Choosing moments to bound the energy of a seven-site cluster with 11 bonds in the Hubbard model

The seven sites have one orbital each, and the 11 bonds are 1–2–3–4–5–6, 1–3, 1–6, 2–5, 3–5, 3–7 and 4–7. The Hamiltonian is H = −t Σ hᵢⱼ + U Σ nᵢ↑nᵢ↓, where hᵢⱼ = Σσ (c†ᵢσ cⱼσ + h.c.) hops along a bond. Here t = −1 and U = 2, so energies are in units of |t|.

E₀ is the lowest energy of this finite lattice model with eight electrons. Which of 11 families of constraints raise a lower bound on it most cheaply?

Bounds are rounded outwards (lower ones down, upper ones up). Unless stated otherwise, gaps and percentages come from the printed numbers.

The one-electron levels are −2.297, −1.527, −1.114, 0, 0.304, 1.239 and 3.395, so eight free electrons close a shell below a gap of 0.304, at a total of −9.88. With the interaction, the best determinant found, which breaks spin symmetry with |n↑ − n↓| up to 0.69, gives E₀ ≤ −5.5087, and a Lanczos vector of spin 0 over 1225 determinants gives E₀ ≤ −5.8323. Their difference, 0.3236, serves as the correlation energy.

A ground state makes the matrix ⟨A†B⟩ positive semidefinite for A, B in any list of operators, and has ⟨A†(Σnᵢ − 8)⟩ = 0, so the least ⟨H⟩ under these conditions is a lower bound. The first list has 1, cᵢσ, nᵢ, nᵢ↑nᵢ↓, cᵢ↑cᵢ↓, the spins Sᵢ and their adjoints. Averaging over spin rotations leaves 161 unknown moments, and the bound is −7.8700. No state has the optimal moments found. They make site 5 empty, single and double with probabilities p₀ = 0.000, p₁ = 0.994 and p₂ = 0.006, for which Cauchy–Schwarz limits √(⟨h₂₅⟩² + ⟨h₃₅⟩² + ⟨h₄₅⟩² + ⟨h₅₆⟩²) to √(8p₁)(√p₀ + √p₂) = 0.22, yet they have √(0.025² + 0.275² + 1.062² + 1.671²) = 2.00.

At site 1 the equations of motion are
  [c₁↑, H] = c₂↑ + c₃↑ + c₆↑ + 2n₁↓c₁↑,
  [n₁↓c₁↑, H] = 2n₁↓c₁↑ + (n₁↓c₂↑ − S⁻₁c₂↓ + c†₂↓c₁↑c₁↓) + (n₁↓c₃↑ − S⁻₁c₃↓ + c†₃↓c₁↑c₁↓) + (n₁↓c₆↑ − S⁻₁c₆↓ + c†₆↓c₁↑c₁↓).
They suggest some of these 11 candidates, each taken together with adjoints, spin-rotated images and i ↔ j:
- Hubbard operators: nᵢ↓cᵢ↑ on the 7 sites
- hops: Σσ c†ᵢσ cⱼσ on the 11 bonds
- spin-flip hops: c†ᵢ↑cⱼ↓ on the 11 bonds
- spin-dressed electrons: Sᶻᵢcⱼ↑ + S⁻ᵢcⱼ↓ on the 11 bonds
- charge-dressed electrons: nᵢcⱼ↑ on the 11 bonds
- spin-3/2 operators: S⁺ᵢcⱼ↓ on the 11 bonds
- assisted hops: Σσ (nᵢ,−σ − ½)c†ᵢσ cⱼσ on the 11 bonds
- distant spin dressings: Sᶻᵢcₖ↑ + S⁻ᵢcₖ↓ on the 9 pairs i, k two bonds apart
- distant pair dressings: c†ₖ↓cᵢ↑cᵢ↓ on the 9 pairs i, k two bonds apart
- two-site density matrices: ρ ⪰ 0 on the 11 bonds
- three-site density matrices: ρ ⪰ 0 on the 19 connected triples

Each round tries every candidate left. The table gives the share of the remaining gap that it closes, and in brackets the moments that it adds. Of those that close at least 2% and a third of the round's largest share, the best per added moment is kept. A row ends when its family is kept. We stop after six rounds. Figures for sets whose bounds aren't printed use unrounded values.

candidate | round 1 | round 2 | round 3 | round 4 | round 5 | round 6
Hubbard operators | 78% (63)
hops | 28% (242) | 0% (220) | 4% (211) | 1% (157) | 2% (100) | 3% (91)
spin-flip hops | 4% (187) | 0% (165) | <0.1% (122) | 0% (110) | 0% (83) | 0.1% (83)
spin-dressed electrons | 0% (336) | 62% (389) | 65% (589)
charge-dressed electrons | 37% (318) | 10% (371) | 20% (631) | 16% (685)
spin-3/2 operators | 0% (299) | 0% (277) | 0% (217) | 1% (8) | 0.3% (8) | 0.1% (8)
assisted hops | 37% (732) | <0.1% (690) | 5% (690) | 0.5% (666) | 0.3% (525) | 0.3% (525)
distant spin dressings | 0% (245) | 51% (296)
distant pair dressings | 4% (220) | 16% (292) | 9% (452) | 12% (621) | 31% (825)
two-site density matrices | 31% (33) | 1% (0) | 3% (0) | 0.5% (0) | 0% (0) | 1% (0)
three-site density matrices | 58% (1352) | 34% (1292) | 21% (1232) | 8% (1007) | 10% (817) | 15% (712)

round | added | moments | largest block | seconds for the kept set | E₀ ≥ | gap/correlation energy
1 | Hubbard operators | 224 | 14 | 0.06 | −6.2857 | 140%
2 | distant spin dressings | 520 | 32 | 0.2 | −6.0527 | 68%
3 | spin-dressed electrons | 1109 | 54 | 0.8 | −5.9103 | 24%
4 | charge-dressed electrons | 1794 | 76 | 4.8 | −5.8976 | 20%
5 | distant pair dressings | 2619 | 94 | 14 | −5.8776 | 14%
6 | three-site density matrices | 3331 | 94 | 21 | −5.8709 | 12%

The spin-dressed electrons work together with the Hubbard operators: they raise the bound by under 0.001 in round 1, but by 0.280 in round 2. Once the Hubbard operators are in, the gain from three-site density matrices falls from 1.181 to 0.152. Leaving one family out of the final set multiplies its gap by 6.7 (Hubbard operators), 1.94 (distant spin dressings), 2.8 (spin-dressed electrons), 1.41 (charge-dressed electrons), 1.53 (distant pair dressings) and 1.17 (three-site density matrices).

Here are some uncertified moments of the optima found, beside the trial state's. Spin correlations are left out where the energy needn't fix them yet.

moment | round 1 | round 2 | round 6 | trial state
⟨n₁⟩ | 1.099 | 1.115 | 1.126 | 1.131
⟨n₂⟩ | 1.154 | 1.154 | 1.186 | 1.189
⟨n₃⟩ | 1.262 | 1.240 | 1.265 | 1.267
⟨n₄⟩ | 1.158 | 1.161 | 1.168 | 1.166
⟨n₅⟩ | 1.133 | 1.117 | 1.060 | 1.051
⟨n₁↑n₁↓⟩ | 0.190 | 0.216 | 0.234 | 0.242
⟨n₂↑n₂↓⟩ | 0.224 | 0.240 | 0.274 | 0.281
⟨n₃↑n₃↓⟩ | 0.351 | 0.332 | 0.368 | 0.373
⟨n₄↑n₄↓⟩ | 0.258 | 0.267 | 0.287 | 0.290
⟨n₅↑n₅↓⟩ | 0.194 | 0.205 | 0.185 | 0.184
⟨h₁₂⟩ | −1.059 | −1.178 | −1.294 | −1.343
⟨h₁₃⟩ | −0.702 | −0.761 | −0.753 | −0.765
⟨h₁₆⟩ | −0.816 | −0.622 | −0.500 | −0.443
⟨h₂₃⟩ | −0.933 | −0.960 | −0.938 | −0.936
⟨h₂₅⟩ | −0.555 | −0.400 | −0.319 | −0.277
⟨S₁·S₂⟩ | – | – | −0.308 | −0.316
⟨S₁·S₃⟩ | – | – | −0.062 | −0.062
⟨S₁·S₆⟩ | – | – | −0.137 | −0.121
⟨S₂·S₃⟩ | – | – | −0.105 | −0.102

The mean occupations per one-electron orbital, each rounded on its own, are:

level | round 1 | round 2 | round 6 | trial state
−2.297 | 1.996 | 1.974 | 1.966 | 1.964
−1.527 | 1.980 | 1.976 | 1.981 | 1.983
−1.114 | 1.931 | 1.931 | 1.946 | 1.947
0.000 | 1.278 | 1.472 | 1.558 | 1.617
0.304 | 0.721 | 0.540 | 0.429 | 0.378
1.239 | 0.083 | 0.085 | 0.093 | 0.084
3.395 | 0.011 | 0.022 | 0.027 | 0.028

With the multipliers checked in interval arithmetic, the families kept give −5.8709 ≤ E₀ ≤ −5.8323. For other values of U, here is the bracket with the first list and Hubbard operators, and the share of it that one more family closes.

U | −8 | −2 | 1 | 4 | 8 | 16
E₀ ≤ | −35.220 | −15.113 | −7.720 | −2.590 | 2.748 | 11.801
E₀ ≥ | −36.075 | −15.527 | −7.922 | −3.388 | 1.646 | 10.581
hops | 0% | 0% | 0% | 0% | 0% | 0%
spin-flip hops | 0% | 0% | 0% | 0% | 0% | 0%
spin-dressed electrons | 11% | 16% | 64% | 60% | 59% | 57%
charge-dressed electrons | 34% | 23% | 14% | 11% | 16% | 24%
spin-3/2 operators | 0% | 0% | 0% | 0% | 0% | 0%
assisted hops | 1% | 0% | 0% | 1% | 8% | 22%
distant spin dressings | 6% | 32% | 58% | 47% | 45% | 43%
distant pair dressings | 11% | 21% | 24% | 12% | 10% | 7%
two-site density matrices | 0.4% | 0.1% | 0.1% | 3% | 10% | 25%
three-site density matrices | 38% | 23% | 30% | 39% | 47% | 56%